Sharing the kinetic energy among the terms of the potential 2r + r²

In the continuum in three dimensions, H = −∇² + V(r) (ħ = 1, mass ½), with V(r) = 2r + r². Bound the lowest level E for ℓ = 0, ℓ = 2 and ℓ = 4 by splitting H into two one-term problems. Errors, in brackets, are relative to the kinetic energy.

Bounds are rounded outwards (lower ones down, upper ones up), and the scaled levels ε are rounded down. Errors come from the printed numbers.

Give each term a share x of T = −∇². The lowest level of a sum is at least the sum of the lowest levels, which by scaling are 2^(2/3) x^(1/3) ε for 2r and √x ε for r². Each ε is the level for coefficients of unit size. It depends on λ, where the centrifugal term is (λ² − ¼)/r². For r², ε = 2 + 2λ. Validated node counts bound ε from below in the other cases. The best shares make ⟨T⟩ equal in the pieces' own ground states. Next, λ²/r² can have its own shares y, so that a piece's kinetic part is proportional to x(−d²/dr² − 1/(4r²)) + yλ²/r², and its own λ is λ√(y/x). The best y make the pieces agree on ⟨1/r²⟩ too. Moments are uncertified, as is a piece's slack, which is its energy in the true state minus its lowest level. Errors are measured from the middle of the true level's interval.

For ℓ = 0, λ = 0.5, and the true level has 5.074391 < E < 5.074392, ⟨T⟩ ≈ 2.06 and ⟨1/r²⟩ ≈ 2.85. With ε = 2.3381 and 3, equal shares give 2.94582 + 2.12132, or E ≥ 5.0671 (0.35%), and ⟨T⟩ ≈ 1.96 and 2.12. Shares 0.467 and 0.533 give 2.87953 + 2.19021, or E ≥ 5.0697 (0.23%), with ⟨T⟩ ≈ 2.06 and 2.05, and ⟨1/r²⟩ ≈ 2.97 and 2.74. With both kinds of share:
term | x | y | own λ | ε | level | ⟨1/r²⟩ | share of slack
2r | 0.45 | 0.506 | 0.53020 | 2.37195 | 2.88534 | 2.85 | 58%
r² | 0.55 | 0.494 | 0.47386 | 2.94772 | 2.18609 | 2.85 | 42%
This sums to E ≥ 5.0714 (0.15%), so y removes 36% of the error. The radial function exp(−½(r/b)²) has ⟨H⟩ ≈ 1.5/b² + 2.25676b + 1.5b². At b = 0.854 that is 2.05672 + 1.92727 + 1.09397, so E ≤ 5.0780 (0.18%). The radial function exp(−½(r/b)^1.9) has ⟨H⟩ ≈ 1.371388/b² + 2.354202b + 1.6428218b². At b = 0.817 that is 2.054548 + 1.923383 + 1.096565, so E ≤ 5.07450 (0.0053%).

For ℓ = 2, λ = 2.5, and the true level has 10.4021302 < E < 10.4021303, ⟨T⟩ ≈ 4.40 and ⟨1/r²⟩ ≈ 0.509. With ε = 4.24818 and 7, equal shares give 5.352 + 4.950, or E ≥ 10.30 (2.3%), and ⟨T⟩ ≈ 3.57 and 4.95. Shares 0.366 and 0.634 give 4.82373 + 5.57369, or E ≥ 10.3974 (0.11%), with ⟨T⟩ ≈ 4.39 and 4.40, and ⟨1/r²⟩ ≈ 0.521 and 0.502. With both kinds of share:
term | x | y | own λ | ε | level | ⟨1/r²⟩
2r | 0.32 | 0.383 | 2.7350 | 4.44325 | 4.82433 | 0.509
r² | 0.68 | 0.617 | 2.3814 | 6.76275 | 5.57671 | 0.509
This sums to E ≥ 10.4010 (0.026%), so y removes 76% of the error. The radial function r² exp(−½(r/b)^1.9) has ⟨H⟩ ≈ 3.0843593/b² + 3.841408b + 3.97426945b². At b = 0.838 that is 4.3921476 + 3.2190999 + 2.7909069, so E ≤ 10.402155 (0.00056%).

For ℓ = 4, λ = 4.5, and the true level has 15.366992 < E < 15.366993, ⟨T⟩ ≈ 6.64 and ⟨1/r²⟩ ≈ 0.270. With ε = 5.79442 and 11, equal shares give 7.301 + 7.778, or E ≥ 15.07 (4.5%), and ⟨T⟩ ≈ 4.87 and 7.78. Shares 0.314 and 0.686 give 6.25182 + 9.11076, or E ≥ 15.3625 (0.068%), with ⟨T⟩ ≈ 6.64 and 6.64, and ⟨1/r²⟩ ≈ 0.275 and 0.268. With both kinds of share:
term | x | y | own λ | ε | level | ⟨1/r²⟩
2r | 0.27 | 0.324 | 4.9295 | 6.09935 | 6.257845 | 0.270
r² | 0.73 | 0.676 | 4.3304 | 10.6607 | 9.108506 | 0.270
This sums to E ≥ 15.36635 (0.0097%), so y removes 86% of the error. The radial function r⁴ exp(−½(r/b)^1.9) has ⟨H⟩ ≈ 4.743793/b² + 4.9328026b + 6.379558b². At b = 0.845 that is 6.643735 + 4.168218 + 4.555164, so E ≤ 15.36712 (0.0019%).